How low can the lattice energy of rigid-ion TiF₄ be, over all crystal structures?

Ions are modelled as classical hard spheres with central point charges: Ti⁴⁺ of radius 0.6 Å and F⁻ of radius 1.35 Å. Two ions that don't overlap have the energy Z_i Z_j/r, with r in Å, so the unit is e²/(4πε₀ Å), about 14.4 eV. The radii only define a model, which needn't reproduce a real compound. Bound E₀, the infimum of the Ewald energy per formula unit over all periodic arrangements with the composition TiF₄, at any density and with any cell.

Bounds are rounded outwards (lower ones down, upper ones up). Gaps and the bounds on M come from the printed energy bounds.

Onsager spreads each charge over its ion's surface. By Newton's theorem no pair energy changes, and the total with the self-energies Z²/(2R) is a nonnegative field energy. So E₀ ≥ −(16/0.6 + 4/1.35)/2 ≈ −(26.6667 + 2.963)/2 ≥ −14.82. Shells of like sign may overlap, since that only lowers their repulsion. So the cations' shells can grow by δ if the anions' shrink by δ. The best δ solves 16/(0.6 + δ)² = 4/(1.35 − δ)², and δ = 0.7 gives E₀ ≥ −(16/1.3 + 4/0.65)/2 ≈ −(12.3077 + 6.1538)/2 ≥ −9.24.

The contact distances are Ti–Ti 1.2, Ti–F 1.95, F–F 2.7, and the radius ratio is 0.44. Each structure type (or its antitype) below has its free parameters tuned within a range and is shrunk until ions touch. Only the nearest shells are listed.
type | F around Ti | touching, to 0.5% | volume (Å³) | E, at most
SnF₄ (c/a = 1.96) | 6 at 1.95, 8 at 3.34 | Ti–F, F–F | 58.3 | −7.116
SiF₄ | 4 at 1.95, 4 at 2.63 | Ti–F, F–F | 73.8 | −6.774
The first is I4/mmm with a = 3.906 and c/a = 1.958, Ti at (0, 0, 0), F at (0, 1/2, 0) and (0, 0, 0.255).
The SnF₄ type lies 2.124 above the better smearing bound. No shells overlap in it, so all of that is field energy.

More generally, replace each pair energy by a smooth h_ij(r) that is no larger beyond contact. If the matrix of Fourier transforms ĥ_ij(k) is positive semidefinite, the sum of h over all pairs and self-pairs is a sum of squares over k, so E₀ ≥ −[h_TiTi(0) + 4h_FF(0)]/2. A semidefinite program takes h_ij as a Gaussian-smoothed pair energy plus a polynomial in r² times a Gaussian, and interval arithmetic verifies it. Its dual is the relaxed optimum, a set of neighbour shells (uncertified, and counted only above 0.02 neighbours) that no crystal need have. Gaps are relative to the best lattice energy found.
method | F touching Ti | h_TiTi(0), h_FF(0) | lower bound | gap | seconds (per Gaussian width)
ionic radii | – | 26.667, 0.741 | −14.82 | 108% | –
shifted radii | – | 12.3077, 1.5385 | −9.24 | 30% | –
degree 3 | 7.49 | 8.859, 1.557 | −7.544 | 6.0% | 0.4
degree 7 | 7.1 | 8.889, 1.487 | −7.419 | 4.3% | 0.7
degree 15 | 7.06 | 8.884, 1.483 | −7.408 | 4.1% | 1.2
degree 23 | 7.06 | 8.8848, 1.4827 | −7.408 | 4.1% | 2.1
So −7.408 ≤ E₀ ≤ −7.116.

nearest shells | relaxed optimum | SnF₄ type
Ti around Ti | 5.86 at 4.00, 10.9 at 5.10 | 4 at 3.91, 8 at 4.72
F around Ti | 7.06 at 1.95, 28.7 at 4.08 | 6 at 1.95, 8 at 3.34
F around F | 11.5 at 2.70, 16.3 at 4.16 | 4 at 2.71, 8 at 2.76
Without the hard cores between like charges, the bound falls to −8.34, and the optimum has F–F pairs at 1.71.

Write E = −4M/1.95, so that M is the Madelung constant at the contact distance. The SnF₄ type has M ≥ 3.469, and no arrangement of these ions has M > 3.612.